Bounds on the spin states of a dimer of edge-sharing t₂g ions with six electrons

The cluster has six orbitals and six electrons, with model parameters in eV:
- ions A and B: orbitals xz, yz and xy at ε = 0, with xy raised by 1; U = 2, J = 0.3
Each atom has Σ εᵢnᵢ + U Σ nᵢ↑nᵢ↓, plus Kanamori's (U − 5J/2)nᵢnⱼ − 2J Sᵢ·Sⱼ + J(c†ᵢ↑c†ᵢ↓cⱼ↓cⱼ↑ + h.c.) for each pair of its orbitals. The hopping −t Σσ (c†ᵢσ cⱼσ + h.c.) has t = 1 for A(xy)–B(xy); t = −0.2 for A(xz)–B(yz) and A(yz)–B(xz).

E(S) is this finite model's lowest energy with total spin S, measured from 8.6 eV, the rounded minimum without hopping. Which spin is lowest, and how much of the Hilbert space does a proof need?

Bounds are rounded outwards (lower ones down, upper ones up, after a tiny safety margin that can shift even round values). Unless stated otherwise, differences and percentages come from the printed numbers.

Write n(s) for an atom with n electrons and spin s. The atomic multiplets used below are
- A and B: 1(1/2) at 0; 2(1) at 1.1 and 2.1; 2(0) at 1.7, 2.2 and 2.7; 3(3/2) at 4.3; 3(1/2) at 4.456, 5.2, 5.8 and 6.544; 4(1) at 9.1 and 10.1; 4(0) at 9.7, 10.7 and 11.376; 5(1/2) at 16

Sort the states of spin S into classes by the multiplet on each atom, merging classes that differ by a symmetry of the bond pattern. If a state's parts have lengths xₖ, then ⟨H⟩ ≥ Σ fₖxₖ² − 2Σ τₖₗxₖxₗ, where fₖ is class k's atomic energy and τₖₗ, for l < k, is the norm of the hopping between two classes. So this comparison matrix's lowest eigenvalue bounds E(S) from below. H also conserves the parity of the electron count in each of {A(xz), B(yz)}, {A(yz), B(xz)} and {A(xy), B(xy)}, so each parity sector can have its own matrix, and E(S) is at least the least of their bounds. Numerically a lowest state lies in (even, even, even) for S = 0 and 3. There the matrix has 22 classes for S = 0 and one class for S = 3, of which the table lists the main ones.

class | A B | f | τ to earlier rows, S = 0 | τ to earlier rows, S = 3 | x² at the bound, S = 0 | true weight
1 | 3(3/2) 3(3/2) | 0 | – | – | 0.585 | 0.688
2 | 3(1/2) 3(1/2) | 0.312 | – | no such state | 0.007 | 0.005
3 | 3(1/2) 3(1/2) | 1.8 | – | no such state | 0.100 | 0.043
4 | 3(1/2) 3(1/2) | 5.8 + 5.2 − 8.6 = 2.4 | – | no such state | 0.002 | <10⁻⁵
5 | 3(1/2) 3(1/2) | 6.544 + 4.456 − 8.6 = 2.4 | – | no such state | 0.022 | 0.015
6 | 4(1) 2(1) | 9.1 + 2.1 − 8.6 = 2.6 | 0.462 to 1, 0.249 to 2, 0.356 to 3, 0.346 to 4, 1.22 to 5 | no such state | 0.044 | 0.032
7 | 4(1) 2(1) | 10.1 + 1.1 − 8.6 = 2.6 | 1.63 to 1, 0.0704 to 2, 1.15 to 3, 0.346 to 5 | no such state | 0.209 | 0.210
8 | 3(1/2) 3(1/2) | 3 | 0.245 to 6 | no such state | 0.0006 | 0.0004
9 | 4(0) 2(0) | 9.7 + 2.7 − 8.6 = 3.8 | 0.144 to 2, 0.469 to 3, 0.200 to 4, 0.707 to 5, 0.141 to 8 | no such state | 0.004 | 0.002
10 | 4(0) 2(0) | 10.7 + 1.7 − 8.6 = 3.8 | 0.0575 to 2, 2.00 to 3, 0.283 to 5 | no such state | 0.020 | 0.0009
11 | 4(0) 2(0) | 4.3 | 0.0415 to 2, 1.38 to 4, 0.205 to 5 | no such state | 0.0004 | <10⁻⁵
12 | 4(0) 2(0) | 4.476 | 0.0288 to 2, 1.39 to 4, 0.203 to 5 | no such state | 0.0003 | <10⁻⁵
13 | 3(1/2) 3(1/2) | 4.488 | 0.249 to 6, 0.0704 to 7, 0.144 to 9, 0.0575 to 10, 0.0503 to 11, 0.0415 to 12 | no such state | 0.0004 | 0.0002
14 | 5(1/2) 1(1/2) | 7.4 | 1.22 to 6, 0.346 to 7, 0.707 to 9, 0.283 to 10, 0.195 to 11, 0.197 to 12 | no such state | 0.004 | 0.003
the rest | … | … | … | … | 0.001 | 0.0006

With their entries unrounded, the whole matrices' lowest eigenvalues are at least −1.103 and −0.001. Next, keep all states below a cut in f. Alone they give an upper bound. Keeping their coupling to the rest, whose own block is replaced by floors from its comparison matrix, gives a lower bound. For S = 0 the cuts keep 5, 72, 149 and 173 of 175 states. The last row is a verified diagonalization, and the others took 0.7 s in all.

method | E(0) | E(1) | E(2) | E(3)
classes by charge alone | ≥ −1.832 | ≥ −1.653 | ≥ −1.355 | ≥ −0.001
classes by multiplet | ≥ −1.104 | ≥ −1.174 | ≥ −0.816 | ≥ −0.001
classes by multiplet and parity | ≥ −1.103 | ≥ −1.166 | ≥ −0.815 | ≥ −0.001
cut at 1 eV | [−1.103, 0.001] | [−1.166, 0.001] | [−0.766, 0.001] | [−0.001, 0.001]
cut at 3 eV | [−1.049, −0.971] | [−0.929, −0.900] | [−0.766, −0.765] | [−0.001, 0.001]
cut at 6 eV | [−1.007, −0.981] | [−0.925, −0.912] | [−0.766, −0.765] | [−0.001, 0.001]
cut at 10 eV | [−1.003, −1.002] | [−0.925, −0.924] | [−0.766, −0.765] | [−0.001, 0.001]
all states | [−1.0025, −1.0024] | [−0.9247, −0.9246] | [−0.7655, −0.7654] | [−0.0001, 0.0001]

For S = 0 the multiplet bound in the sector shown misses the last row's upper end by 0.1006 eV, or 10% of |E(0)|, which measures the gain from hopping. Making the true state's couplings between classes all negative accounts for 0.3% of the unrounded slack; that part is interference around loops of classes. The ground state is a singlet, and the triplet is 77.7 to 77.9 meV higher. Given its upper bound, the rows down to the cut at 3 eV already exclude the other spins shown. Comparing the bounds by multiplet and parity with each other would wrongly favour S = 1. Successive intervals from S = 0 are in the ratio 1 : 2.05 : 9.84, where a Heisenberg coupling gives 1 : 2 : 3 and pure double exchange gives equal ones.

With every hopping scaled, the bound by multiplet and parity and a numerical eigenvector give these brackets.

factor | E(0) | E(1) | E(2) | E(3) | width/|E(0)|
0.25 | [−0.06927, −0.06902] | [−0.05897, −0.05842] | [−0.03676, −0.03625] | [−0.00001, 0.00001] | 0.36%
0.5 | [−0.2776, −0.2720] | [−0.254, −0.238] | [−0.1706, −0.1631] | [−0.00001, 0.00001] | 2.1%
1.5 | [−2.319, −1.995] | [−2.470, −1.856] | [−1.717, −1.626] | [−0.00001, 0.00001] | 16%
2 | [−3.702, −3.125] | [−3.877, −2.891] | [−2.690, −2.564] | [−0.00001, 0.00001] | 18%